The vertical singlet–triplet gap of PF₂⁺, by partitioning

PF₂⁺ lies in the yz plane, with z pointing from P along the bisector of its two equal bonds. It has P–F = 1.54 Å and ∠FPF = 102°. Ĥ is the Coulomb Hamiltonian of 14 electrons (18 more are frozen) in 10 orbitals: 6a₁² 4b₂² 7a₁² 2b₁² 1a₂² 5b₂² 8a₁² of Hartree–Fock (RHF) in cc-pVDZ, and the 3 virtual combinations closest to the STO-3G space. Its rounded integrals define a finite-basis problem, not the continuum one. Energies are in mEh, with totals counted from E(RHF) = −539.307 Eh. The Fock levels are 6a₁ −1202 (65% on F), 4b₂ −1073 (85% on F), 7a₁ −1047 (87% on F), 2b₁ −1026 (86% on F), 1a₂ −978 (100% on F), 5b₂ −968 (100% on F), 8a₁ −826 (69% on P), 3b₁ −253 (86% on P), 6b₂ 22 (77% on P) and 9a₁ 69 (69% on P). Percentages are uncertified weights of orbitals on sets of like atoms and, below, of vectors in excitations i → a of the RHF determinant (only the largest are listed). The active orbitals are then relaxed to minimize the mean energy of the two states below (CASSCF), and keep their names.

Bound G = E(triplet) − E(singlet) between the lowest states of each spin in these orbitals (labels in C₂v), from growing sets of perturbatively selected configurations. Bounds are rounded outwards. Widths are taken from the printed bounds; other table entries, intermediate steps and diagnostics use unrounded values.

As an exception, the bounds on G come from the printed bounds on the two energies. The Ritz bound U is rounded up.

Each set starts from the heaviest configuration in its spin's lowest state, as found by an untimed diagonalization. The kept configurations give a Ritz bound U, with residual r. Replacing Ĥ's block among the others by anything smaller gives a lower bound, as a small Schur complement. Two choices are a flat floor q, and a scaled diagonal U + κ(D − U), with D each configuration's mean energy. The best q and κ are found from that whole block, and proved by Cholesky factorizations. For small r, the scaled bound is usually about U − e₂/κ, where e₂ = Σr²/(D − U) is the second-order correction.

The singlet (1294 ¹A₁ states) starts from RHF's occupations. Its largest second-order terms are 9.99 (8a₁² → 3b₁²), 5.86 (4b₂ 2b₁ → 3b₁ 6b₂) and 5.05 (6a₁ 4b₂ → 6b₂ 9a₁). With a residual norm of 374.95 and q = 320, the flat bound is 162.27 − √(157.73² + 374.95²) ≈ −244.6.
kept | ms | U | ‖r‖ | q | flat bound | e₂ | κ | scaled bound | state that limits κ
1 | 1100 | 4.6 | 375 | 320 | −244.6 | 91.5 | 0.46 | −153.4 | 59% 2b₁ → 3b₁
7 | 950 | −18.9 | 329 | 338 | −217.9 | 60.0 | 0.49 | −128.6 | 45% 2b₁ → 3b₁
24 | 1000 | −44.7 | 241 | 374 | −166.3 | 32.0 | 0.52 | −104.1 | 38% 1a₂² → 3b₁²
88 | 1100 | −71.6 | 121 | 671 | −105.0 | 5.36 | 0.53 | −84.5 | 32% 5b₂² → 3b₁²
239 | 1200 | −75.4 | 56.0 | 879 | −79.2 | 0.956 | 0.63 | −77.1 | 34% 5b₂² → 3b₁²
585 | 2400 | −76.38 | 17.3 | 1051 | −76.77 | 0.0726 | 0.71 | −76.50 | 9.3% 7a₁ 2b₁ 1a₂ 5b₂ → 3b₁² 6b₂²
With 239 kept, the scaled bound is 0.65 under the uncertified −76.453, and the flat one 2.7.

The triplet (1748 ³B₁ states) starts from 8a₁ → 3b₁. Its largest second-order terms are 6.22 (4b₂ 5b₂ → 3b₁ 9a₁), 5.23 (6a₁ 4b₂ 8a₁ → 3b₁ 6b₂ 9a₁) and 4.98 (4b₂ 8a₁ → 3b₁ 6b₂). With a residual norm of 360.42 and q = 298, the flat bound is 213.07 − √(84.93² + 360.42²) ≈ −157.3.
kept | ms | U | ‖r‖ | q | flat bound | e₂ | κ | scaled bound | state that limits κ
1 | 3000 | 128.2 | 360 | 298 | −157.3 | 84.9 | 0.39 | −36.8 | 79% 7a₁ → 3b₁
6 | 2800 | 117.6 | 335 | 508 | −78.3 | 64.1 | 0.49 | −0.4 | 37% 1a₂ 5b₂ → 3b₁²
31 | 2800 | 100.8 | 285 | 670 | −30.7 | 44.1 | 0.50 | 10.8 | 38% 1a₂ 5b₂ → 3b₁²
107 | 2800 | 65.2 | 123 | 690 | 29.7 | 6.29 | 0.57 | 52.7 | 43% 1a₂ 5b₂ → 3b₁²
309 | 3300 | 60.3 | 58.5 | 703 | 52.7 | 1.08 | 0.67 | 58.4 | 20% 1a₂ 5b₂² → 3b₁² 6b₂
795 | 4700 | 59.236 | 15.8 | 1450 | 59.028 | 0.0629 | 0.74 | 59.144 | 9.0% 1a₂² 5b₂ 8a₁ → 3b₁ 6b₂ 9a₁²
With 309 kept, the scaled bound is 0.78 under the uncertified 59.176, and the flat one 6.5. Ignoring the signs outside the kept 309, as Gershgorin's discs do, would cut κ from 0.67 to −0.61.

Factorizations show that no other symmetry of either spin in this space falls below its bound. Row by row, with the better lower bound, G lies in [−41.4, 281.6], [18.5, 246.2], [55.5, 204.9], [124.3, 149.7], [133.8, 137.4] and [135.524, 135.736]. The last is [3.6877, 3.6936] eV, with a width of 0.16% of the uncertified |G| = 135.6 mEh. In this space the singlet is lower, as row 2 is the first to show.

Varying ∠FPF, with new orbitals and about 45% kept:
∠FPF | singlet | energy | triplet | energy | G
90° | ¹A₁, 94% RHF's occupations | [−67.57, −67.46] | ³B₁, 95% 8a₁ → 3b₁ | [79.509, 79.586] | [146.969, 147.156]
102° | ¹A₁, 94% RHF's occupations | [−76.50, −76.38] | ³B₁, 96% 8a₁ → 3b₁ | [59.144, 59.236] | [135.524, 135.736]
110° | ¹A₁, 94% RHF's occupations | [−73.71, −73.59] | ³B₁, 96% 8a₁ → 3b₁ | [53.240, 53.324] | [126.830, 127.034]
130° | ¹A₁, 93% RHF's occupations | [−47.33, −47.19] | ³B₁, 96% 8a₁ → 3b₁ | [55.322, 55.421] | [102.512, 102.751]
150° | ¹A₁, 91% RHF's occupations | [−8.00, −7.83] | ³B₁, 95% 8a₁ → 3b₁ | [71.990, 72.086] | [79.820, 80.086]
170° | ¹A₁, 89% RHF's occupations | [20.49, 20.63] | ³B₁, 94% 8a₁ → 3b₁ | [92.685, 92.771] | [72.055, 72.281]

So G falls at each step from 90° to 170°.